Relaxation rate of a birth–death process with stimulated and spontaneous emission

A count n = 0, 1, 2, … rises by one at rate b(n) = 2(n + 1) (stimulated and spontaneous emission) and falls by one at rate d(n) = 6n + 0.5n/(n + 3) (decay + Michaelis–Menten removal). Bound the generator's gap Δ, with no cut-off on n.

Bounds are rounded outwards (lower ones down, upper ones up), and the constant B in Hardy's inequality is rounded up. Percentages come from the printed bounds.

For any observable f, the differences f(n+1) − f(n) decay under a tridiagonal matrix whose row n is −d(n), a(n) = b(n) + d(n+1), −b(n+1). Constants drop out, so its lowest level is Δ. A positive trial vector with successive ratios v(n) gives Chen's Barta-type bound Δ ≥ inf κ(n), κ = a(n) − d(n)/v(n−1) − b(n+1)v(n).
With v = 1, κ = (8n² + 56n + 99)/[2(n + 3)(n + 4)], and runs 4.125, 4.075, 4.05, 113/28, 4.03, 193/48, …. Its infimum is the limit n → ∞, so Δ ≥ 4.

From π(n+1)/π(n) = b(n)/d(n+1), the equilibrium π runs 0.673, 0.220, 0.072, 0.024, 0.0078, 0.0026, …, with median 0. Hardy's inequality gives Δ ≥ 1/(4B), where B is the largest product of a tail's probability and the resistance Σ1/(πb) between it and the median. From the unrounded π, the largest is 0.3271 × 0.7430 for n ≥ 1. So Δ ≥ 1/(4 × 0.244) ≥ 1.02.

To force κ ≥ x, take p(n) = b(n+1)v(n) from the pivots p(n) = a(n) − x − b(n)d(n)/p(n−1):
n | b | d | a | p at x = 4, rounded down | at 4.2, up
0 | 2 | 0 | 8.125 | 4.12 | 3.93
1 | 4 | 6.125 | 16.2 | 6.25 | 5.77
2 | 6 | 12.2 | 24.25 | – | 7.37
3 | 8 | 18.25 | 226/7 | – | 8.28
4 | 10 | 170/7 | 40.3125 | – | 6.79
5 | 12 | 30.3125 | 145/3 | – | −9.43
As p(1) ≥ b(2), continue with v = 1. Then κ(2 + j) − 4 ≥ (3)/[2(j + 5)(j + 6)] ≥ 0, so Δ ≥ 4. The pivot −9.43 shows that a finite block has a level at or below 4.2, so Δ ≤ 4.2.

The same two tests, with x optimized:
pivots kept | tail v | Δ ≥ | Δ ≤ | width over the best upper bound | seconds
2 | 51/50 | 4.057 | 5.78 | 42% | 0.09
4 | 51/50 | 4.078 | 4.47 | 9.6% | 0.09
6 | 51/50 | 4.0864 | 4.173 | 2.1% | 0.09
9 | 51/50 | 4.08878 | 4.0960 | 0.18% | 0.09
11 | 51/50 | 4.08896 | 4.0902 | 0.030% | 0.1
13 | 51/50 | 4.08899 | 4.08918 | 0.0046% | 0.1
15 | 51/50 | 4.08899 | 4.08903 | <0.001% | 0.1

So 4.08899 ≤ Δ ≤ 4.08903, a width of under 0.001% of the upper bound. Hardy reaches 25% of that bound, and v = 1 reaches 98%. The test function n has ⟨b⟩/Var n ≈ 2.97/0.727, about 1.00 times that bound (uncertified).